Sum-rule bounds on the π polarizability of [NH₂CHCHCHCHCHNH₂]⁺

C₅H₉N₂⁺ is the planar all-trans zigzag NH₂–CH–CH–CH–CH–CH–NH₂, numbered 1 to 7 in that order. Its chain bonds lie in the yz plane at ±30° to +y, with the even atoms towards +z, and all its angles are 120°. Its bonds, and their symmetric copies, are N1–C2 = 1.33, C2–C3 = 1.40, C3–C4 = 1.40, N–H = 1.01 and C–H = 1.09 Å. Ĥ is the Coulomb Hamiltonian of 8 π electrons (44 more are frozen) in 7 orbitals: π₁² π₂² π₃² π₄² of Hartree–Fock (RHF) in cc-pVDZ, and the 3 virtual π combinations closest to the STO-3G space. Its rounded integrals define a finite-basis problem, not the continuum one. Energies are in Eh, with totals counted from E(RHF) = −303.284 Eh. The Fock levels are π₁ −0.687 (24% each on N1 and N7), π₂ −0.675 (31% each on N1 and N7), π₃ −0.568 (30% on C4), π₄ −0.436 (31% each on C3 and C5), π₅ −0.026 (33% on C4), π₆ 0.131 (29% each on C2 and C6) and π₇ 0.244 (31% on C4). Percentages are uncertified weights of orbitals on atoms and, below, of vectors in excitations i → a of the RHF determinant (only the largest are listed).

ψ is the lowest of 254 ¹A₁ states (in C₂v). An excited state n, at ω above it, has strength s = |⟨n|Y|ψ⟩|², where Y sums the electrons' coordinates. Bound α_yy = 2Σs/ω, and likewise α_zz, in atomic units, from the sums m_k = Σsωᵏ, which are expectation values in ψ, and a sharp floor under ω. Bounds are rounded outwards. Widths are taken from the printed bounds; other table entries, intermediate steps and diagnostics use unrounded values.

Y takes ψ into 236 excited ¹B₂ states, as 83% π₄ → π₅. The lowest (83% π₄ → π₅) has ω ≥ Δ = 0.184. Both ψ and Δ come from an untimed diagonalization, and are then verified. The sums are m₀ = 15.6873, m₁ = 3.09794, m₂ = 0.695265 and m₃ = 0.215458. Putting every ω at Δ gives Unsöld's α_yy ≤ 2m₀/Δ = 31.375/0.184 ≈ 171. The mean is a₁ = m₁/m₀ = 0.19748, so by convexity α_yy ≥ 31.375/0.19748 ≈ 158.8. With the variance b₁² = m₂/m₀ − a₁² ≈ 0.005322, the worst case is a 2×2 matrix with elements a₁, b₁ and a* that has one level at Δ. That needs a* = 0.184 + 0.005322/(0.19748 − 0.184) ≈ 0.5788, so α_yy ≤ 31.375/(0.19748 − 0.005322/0.5788) ≈ 166.7. From m₃ the true element is a₂ ≈ 0.7387, and 31.375/(0.19748 − 0.005322/0.7387) ≈ 164.8 is a lower bound again. In general the sums through m_2k fix k Lanczos steps, and α_yy = 2m₀/(a₁ − b₁²/(a₂ − b₂²/…)). As the derivatives of 1/ω alternate in sign, this is too low when cut off after a_k (Gauss), and too high when closed by the a* that puts a pole at Δ (Radau):
k | a_k | b_k | a* | α_yy ≥ | ≤ | width/middle
1 | 0.1975 | 0.07295 | 0.5788 | 158.8 | 166.7 | 4.9%
2 | 0.7387 | 0.2775 | 0.6654 | 164.8 | 166.1 | 0.79%
3 | 0.9249 | 0.3414 | 0.6331 | 165.68 | 165.92 | 0.14%
4 | 1.090 | 0.4067 | 0.5463 | 165.805 | 165.863 | 0.035%
5 | 1.478 | 0.6404 | 0.6241 | 165.822 | 165.839 | 0.010%

The 5 steps take 1 ms. At k = 2, Gauss puts the rounded strengths 15.42 at 0.188 and 0.27 at 0.748, and Radau 15.00 at 0.184, 0.61 at 0.432 and 0.08 at 0.986. The uncertified spectrum's main lines are 15.1 at 0.185 (83% π₄ → π₅) and 0.305 at 0.430 (40% π₃ → π₆). Radau's pole at Δ gives 98% of its bound, and the real level 99% of α_yy. The upper side has 20% of the unrounded slack. The oscillator strengths sum to 2m₁ = 6.20, against 8 active electrons.

Z takes ψ into 253 excited ¹A₁ states, as 24% π₁ → π₇, 24% π₂ → π₆ and 16% π₃ → π₇. The lowest (42% π₃ → π₅) has ω ≥ Δ = 0.296. Here m₀ = 1.919, so α_zz ≤ 3.838/0.296 ≈ 13.0, and then:
k | a_k | b_k | a* | α_zz ≥ | ≤ | width/middle
1 | 0.5174 | 0.1429 | 0.3882 | 7.41 | 8.26 | 11%
2 | 0.6469 | 0.3009 | 0.6461 | 7.89 | 8.05 | 2.0%
3 | 0.8658 | 0.3308 | 0.7942 | 7.999 | 8.024 | 0.31%

By each table's last row, the difference α_yy − α_zz lies in [157.798, 157.840], and its sign is settled at k = 1. At a frequency ν < 0.184, 2/ω becomes 1/(ω − ν) + 1/(ω + ν). At k = 5, the ν² coefficient of α_yy lies in [4793.0, 4798.9], and α_yy(ν) in:
ν | k = 1 | k = 2 | k = 5
0.055 | [172, 183] | [180.2, 182.2] | [181.725, 181.767]
0.11 | [230, 259] | [250.6, 257.0] | [255.52, 255.84]
0.17 | [613, 1129] | [908, 1118] | [1059, 1098]

Changing N1–C2 from 1.33 Å, with new orbitals:
N1–C2 | Δ | m₀ | a₁ | b₁ | α_yy at k = 1 | at k = 5
1.20 Å | 0.204 | 14.15 | 0.2265 | 0.0908 | [124.9, 133.5] | [132.766, 132.778]
1.50 Å | 0.168 | 16.53 | 0.1762 | 0.0639 | [187.6, 194.5] | [193.891, 193.908]
1.60 Å | 0.163 | 16.31 | 0.1710 | 0.0637 | [190.7, 197.8] | [197.194, 197.210]

So α_yy rises at each step from 1.20 Å to 1.60 Å.